A donor in a prolate valley

The masses along x, y and z are 1, 1 and 2. In effective atomic units H = ½p_x² + ½p_y² + 0.25p_z² − 1/r. Enclose E, the lowest level with L_z = m = 0 and even parity under z → −z, in the 3D continuum.

Bounds are rounded outwards (lower ones down, upper ones up). Gaps and percentages come from the printed numbers.

Lowering every inverse mass to 0.5 leaves a Coulomb level with n = 1, so E ≥ −1/(2·0.5·1²) ≥ −1.0000. The kinetic energy contains 0.25(p_x² + p_y² + p_z²) and 0.25(p_x² + p_y²). Each can take part of the charge, as a Coulomb problem in 3 and 2 dimensions with n ≥ 1 and 1/2. Shares in the ratio 0.5 : 0.125 give E ≥ −1/1.25 ≥ −0.8000. From above, the trial function e^(−λr) with nℓ = 1s has ⟨H⟩ = (5/12)λ² − λ, and λ = 1.2 gives E ≤ −0.6.

To prove E ≥ ε, show that H − ε has no negative eigenvalue. For a share t of the kinetic energy, write H − ε = [t(p² + λ²)/2 − 1/r] + W. The bracket is diagonal in the Sturmians, which are Coulomb functions with the common exponent λ and ⟨1/r⟩ = 1. Its entries are tλn − 1, with n = radial nodes + ℓ + 1, so only the first few are negative. W is a sum of squares ‖Xψ‖². Projecting each Xψ on a few Sturmians can only lower it, and leaves a finite matrix (Bazley–Fox).

Take t = 0.5, λ = 1.6 and ε = −0.6401, so that W = 0.25(p_x² + p_y²) + 0.0001. Drop the last term, which is positive. Let c₁ to c₁₂ be ψ's coefficients on (nℓ) = 1s, 2s, 3s, 3d, 4s, 4d, 5s, 5d, 5g, 6s, 6d, 6g. The bracket is nonnegative on all others, and on these it gives
  −0.2c₁² + 0.6c₂² + 1.4c₃² + 1.4c₄² + 2.2c₅² + 2.2c₆² + 3c₇² + 3c₈² + 3c₉² + 3.8c₁₀² + 3.8c₁₁² + 3.8c₁₂².
Projected on n ≤ 5, the term in p_x² + p_y² adds
  0.2590(c₁ + (31√2/68)c₂ − (3√3/34)c₃ + (21√6/68)c₄ − (4/17)c₅ + (7/17)c₆ − (5√5/34)c₇ + (5√14/68)c₈ − (5√6/68)c₁₀ + (√21/34)c₁₁)²
  + 0.3647(c₂ + (25√6/93)c₃ − (5√3/93)c₄ − (8√2/31)c₅ + (14√2/31)c₆ − (5√10/31)c₇ + (5√7/31)c₈ − (5√3/31)c₁₀ + (√42/31)c₁₁)²
  + 0.4301(c₃ − (√2/10)c₄ + (3√3/10)c₅ − (3√3/50)c₆ − (√15/5)c₇ + (√42/10)c₈ − (3√2/10)c₁₀ + (3√7/25)c₁₁)²
  + 0.4000(c₄ + (2√6/15)c₆ − (√21/21)c₈ + (2√105/21)c₉ − (√14/35)c₁₁ + (√42/21)c₁₂)²
  + 0.4000(c₅ − (1/5)c₆ − (√6/3)c₁₀ + (2√21/15)c₁₁)²
  + 0.3840(c₆ − (√21/14)c₁₁ + (5√7/14)c₁₂)².
The sum has the diagonal 0.0590, 1.07, 1.99, 1.96, 2.78, 2.84, 3.38, 3.29, 3.38, 4.18, 4.06, 4.18. Eliminating c₁₂ down to c₁ gives the pivots 4.18, 4.05, 4.16, 3.38, 3.27, 3.34, 2.79, 2.71, 1.90, 1.88, 0.983, 0.010. With no negative pivots, E ≥ −0.6401.

Now every square is projected on n ≤ N + 1 and ℓ ≤ max ℓ + 1. The upper bound is Rayleigh–Ritz's on n ≤ N, with its own λ, and both are checked in interval arithmetic.
N | max ℓ | functions | λ | t | lower | upper | gap/binding | seconds, given λ
1 | 0 | 1 | 1.7 | 0.46 | −0.684 | −0.600 | 0.14 | 0.08
2 | 1 | 2 | 1.6 | 0.49 | −0.652 | −0.600 | 0.084 | 0.07
3 | 2 | 4 | 1.6 | 0.49 | −0.634 | −0.6188 | 0.024 | 0.07
5 | 4 | 9 | 1.6 | 0.48 | −0.6252 | −0.62044 | 0.0077 | 0.07
7 | 6 | 16 | 1.6 | 0.48 | −0.6228 | −0.62064 | 0.0035 | 0.07
10 | 9 | 30 | 1.6 | 0.48 | −0.62153 | −0.620692 | 0.0014 | 0.08
14 | 10 | 54 | 1.6 | 0.48 | −0.62105 | −0.620707 | 5.5e-4 | 0.09
20 | 12 | 98 | 1.6 | 0.48 | −0.62084 | −0.620710 | 2.1e-4 | 0.1
28 | 15 | 168 | 1.6 | 0.48 | −0.620761 | −0.6207109 | 8.1e-5 | 0.2
40 | 19 | 310 | 1.6 | 0.48 | −0.620729 | −0.6207109 | 2.9e-5 | 0.3
56 | 24 | 572 | 1.6 | 0.48 | −0.6207178 | −0.6207110 | 1.1e-5 | 1
The binding energy obeys 0.6207110 ≤ −E ≤ 0.6207178, and relative gaps use its lower end. The earlier lower bounds fall short of the best upper one by 61% (heaviest mass), 29% (split charge) and 3.1% (the worked projection).

At N = 40 and ε = −0.620729, W = 0.26(p_x² + p_y²) + 0.01p_z² + 0.006329. Without the term in p_x² + p_y², the bound is −1.03; without p_z², the bound is −0.6282.

Keeping only the lowest angular momenta, at N = 40 and the same λ, with t searched afresh:
max ℓ | its weight in ψ at N = 56 (uncertified) | lower | upper
0 | 0.9823 | −0.6276 | −0.599
2 | 0.0174 | −0.62087 | −0.62014
4 | 2.9e-4 | −0.620732 | −0.620697
6 | 5.2e-6 | −0.620729 | −0.6207106
8 | 1.0e-7 | −0.620729 | −0.6207109

The best Ritz function's moments (uncertified), with the first trial's in brackets, are ⟨1/r⟩ ≈ 1.24 (1.20), ⟨x² + y²⟩ ≈ 1.53 (1.39), ⟨z²⟩ ≈ 0.451 (0.694), ⟨p_x² + p_y²⟩ ≈ 0.880 (0.960) and ⟨p_z²⟩ ≈ 0.723 (0.480).

Other levels, bounded the same way:
sector | level | lower | upper | level − E ≥ | ≤
m = 0, odd in z | 1 | −0.18556 | −0.18555 | 0.43515 | 0.43517
m = 1, even in z | 1 | −0.14172 | −0.14170 | 0.47899 | 0.47902
m = 1, odd in z | 1 | −0.07309 | −0.07307 | 0.54762 | 0.54765

The sector's lowest level of H + gp_z² is concave in g, and its slope is the mean ⟨p_z²⟩. So the chords between lower bounds at ±g and E ≤ −0.6207110 enclose that mean.
g | lower at g | lower at −g | mean ≥ | ≤
0.07 | −0.5766379 | −0.6808380 | 0.62 | 0.86
0.007 | −0.6157354 | −0.6258542 | 0.710 | 0.735
0.0008 | −0.6201408 | −0.6212969 | 0.712 | 0.733